An expectation value from energy bounds for a linear-plus-quartic potential on the line

(a) A particle on the line has H = −d²/dx² + V with V = x⁴/4 + |x|/2 (ħ²/2m = 1). E₀ is its lowest energy. Enclose ⟨|x|⟩₀, the average in the eigenstate of energy E₀.
(b) As in (a), with V = x⁴ + |x|/2.
(c) As in (a), with V = 2x⁴ + |x|/2.

Bounds are rounded outwards (lower ones down, upper ones up). Gaps and percentages come from the rounded numbers as printed.

(a) The ground state has no node, so work among even states. By symmetry all formulas are written for x > 0.

If H + λO ≥ e, then E₀ + λ⟨O⟩₀ ≥ e. With an upper bound on E₀, each sign of λ bounds ⟨O⟩₀ from one side. Here O = x. The state ψ = e^(−a²x²/2) has ⟨xⁿ⁺²⟩/⟨xⁿ⟩ = (n + 1)/(2a²) and ⟨x⟩ = 1/(√π·a), and kinetic energy a²/2. So ⟨H⟩ = a²/2 + 3/(16a⁴) + 1/(2√π·a), which has a minimum near a = 1.01, and a = 1 gives E₀ ≤ 1/2 + 3/16 + 1/(2√π) = 11/16 + 1/(2√π) < 0.9696. That decimal is used below.

For real W(x), integrating ‖ψ′ + Wψ‖² by parts gives H = A†A + U, with A = d/dx + W and U = V + W′ − W² (W(0) = 0 leaves no boundary term). As A†A ≥ 0, H ≥ inf U, and a number lies under U if the difference can be written with no negative term.

With λ = 2, V becomes x⁴/4 + 5x/2. For W = 11x/6 − x²/2,
  W′ = 11/6 − x and W² = x⁴/4 − 11x³/6 + 121x²/36
  U = 11x³/6 − 121x²/36 + 3x/2 + 11/6
  U − 53/30 = 11x³/6 − 121x²/36 + 3x/2 + 1/15 = (11/6)x(x − 19/20)² + (11/90)(x − 2/3)² + 181x/21600 + 1/81 ≥ 0
so H + 2O ≥ 53/30 > 1.766. Hence ⟨O⟩₀ ≥ (53/30 − 0.9696)/2 = 2989/7500 > 0.398.

With λ = −1, V becomes x⁴/4 − x/2. For W = 7x²/20 + 3x/10,
  W′ = 7x/10 + 3/10 and W² = 49x⁴/400 + 21x³/100 + 9x²/100
  U = 51x⁴/400 − 21x³/100 − 9x²/100 + x/5 + 3/10
  U − 3/10 = 51x⁴/400 − 21x³/100 − 9x²/100 + x/5 = x(x − 4/3)²(51x/400 + 67/640) + (81/3200)x(x − 20/27)² ≥ 0
so H − O ≥ 3/10 = 0.3. Hence ⟨O⟩₀ ≤ (3/10 − 0.9696)/(−1) = 837/1250 < 0.670.

So 0.398 ≤ ⟨|x|⟩₀ ≤ 0.670, a gap of 64% of the observable's standard deviation (0.422). Numerically (uncertified) ⟨|x|⟩₀ ≈ 0.5715. On the same scale the lower bound misses it by 41%, and the upper by 23%.

(b) The state ψ = e^(−a²x²/2) has ⟨xⁿ⁺²⟩/⟨xⁿ⟩ = (n + 1)/(2a²) and ⟨x⟩ = 1/(√π·a), and kinetic energy a²/2. So ⟨H⟩ = a²/2 + 3/(4a⁴) + 1/(2√π·a), which has a minimum near a = 1.23, and a = 5/4 gives E₀ ≤ 25/32 + 192/625 + 2/(5√π) < 1.315. That decimal is used below.

With λ = 3, V becomes x⁴ + 7x/2. For W = 7x/3 − 2x²/3,
  W′ = 7/3 − 4x/3 and W² = 4x⁴/9 − 28x³/9 + 49x²/9
  U = 5x⁴/9 + 28x³/9 − 49x²/9 + 13x/6 + 7/3
  U − 7/3 = 5x⁴/9 + 28x³/9 − 49x²/9 + 13x/6 = (5/9)x²(x − 2/3)² + (104/27)x(x − 3/4)² + 7x²/81 ≥ 0
so H + 3O ≥ 7/3 > 2.333. Hence ⟨O⟩₀ ≥ (7/3 − 1.315)/3 = 611/1800 > 0.339.

With λ = −3, V becomes x⁴ − 5x/2. For W = x² − x/6,
  W′ = 2x − 1/6 and W² = x⁴ − x³/3 + x²/36
  U = x³/3 − x²/36 − x/2 − 1/6
  U + 27/64 = x³/3 − x²/36 − x/2 + 49/192 = (x − 3/4)²(x/3 + 65/144) + (1/48)(x − 1/4)² ≥ 0
so H − 3O ≥ −27/64 > −0.422. Hence ⟨O⟩₀ ≤ (−27/64 − 1.315)/(−3) = 2779/4800 < 0.579.

So 0.339 ≤ ⟨|x|⟩₀ ≤ 0.579, a gap of 70% of the observable's standard deviation (0.343). Numerically (uncertified) ⟨|x|⟩₀ ≈ 0.4698. On the same scale the lower bound misses it by 38%, and the upper by 32%.

(c) The state ψ = e^(−a²x²/2) has ⟨xⁿ⁺²⟩/⟨xⁿ⟩ = (n + 1)/(2a²) and ⟨x⟩ = 1/(√π·a), and kinetic energy a²/2. So ⟨H⟩ = a²/2 + 3/(2a⁴) + 1/(2√π·a), which has a minimum near a = 1.37, and a = 4/3 gives E₀ ≤ 8/9 + 243/512 + 3/(8√π) < 1.576. That decimal is used below.

With λ = 4, V becomes 2x⁴ + 9x/2. For W = 14x/5 − 3x²/5,
  W′ = 14/5 − 6x/5 and W² = 9x⁴/25 − 84x³/25 + 196x²/25
  U = 41x⁴/25 + 84x³/25 − 196x²/25 + 33x/10 + 14/5
  U − 14/5 = 41x⁴/25 + 84x³/25 − 196x²/25 + 33x/10 = x(x − 3/4)²(41x/25 + 1363/240) + (169/1200)x(x − 45/52)² ≥ 0
so H + 4O ≥ 14/5 = 2.8. Hence ⟨O⟩₀ ≥ (14/5 − 1.576)/4 = 153/500 = 0.306.

With λ = −2, V becomes 2x⁴ − 3x/2. For W = x² + 7x/12,
  W′ = 2x + 7/12 and W² = x⁴ + 7x³/6 + 49x²/144
  U = x⁴ − 7x³/6 − 49x²/144 + x/2 + 7/12
  U − 11/20 = x⁴ − 7x³/6 − 49x²/144 + x/2 + 1/30 = x(x − 11/12)²(x + 2/3) + (1/24)(x − 13/18)² + 451/38880 ≥ 0
so H − 2O ≥ 11/20 = 0.55. Hence ⟨O⟩₀ ≤ (11/20 − 1.576)/(−2) = 513/1000 = 0.513.

So 0.306 ≤ ⟨|x|⟩₀ ≤ 0.513, a gap of 67% of the observable's standard deviation (0.308). Numerically (uncertified) ⟨|x|⟩₀ ≈ 0.4230. On the same scale the lower bound misses it by 38%, and the upper by 29%.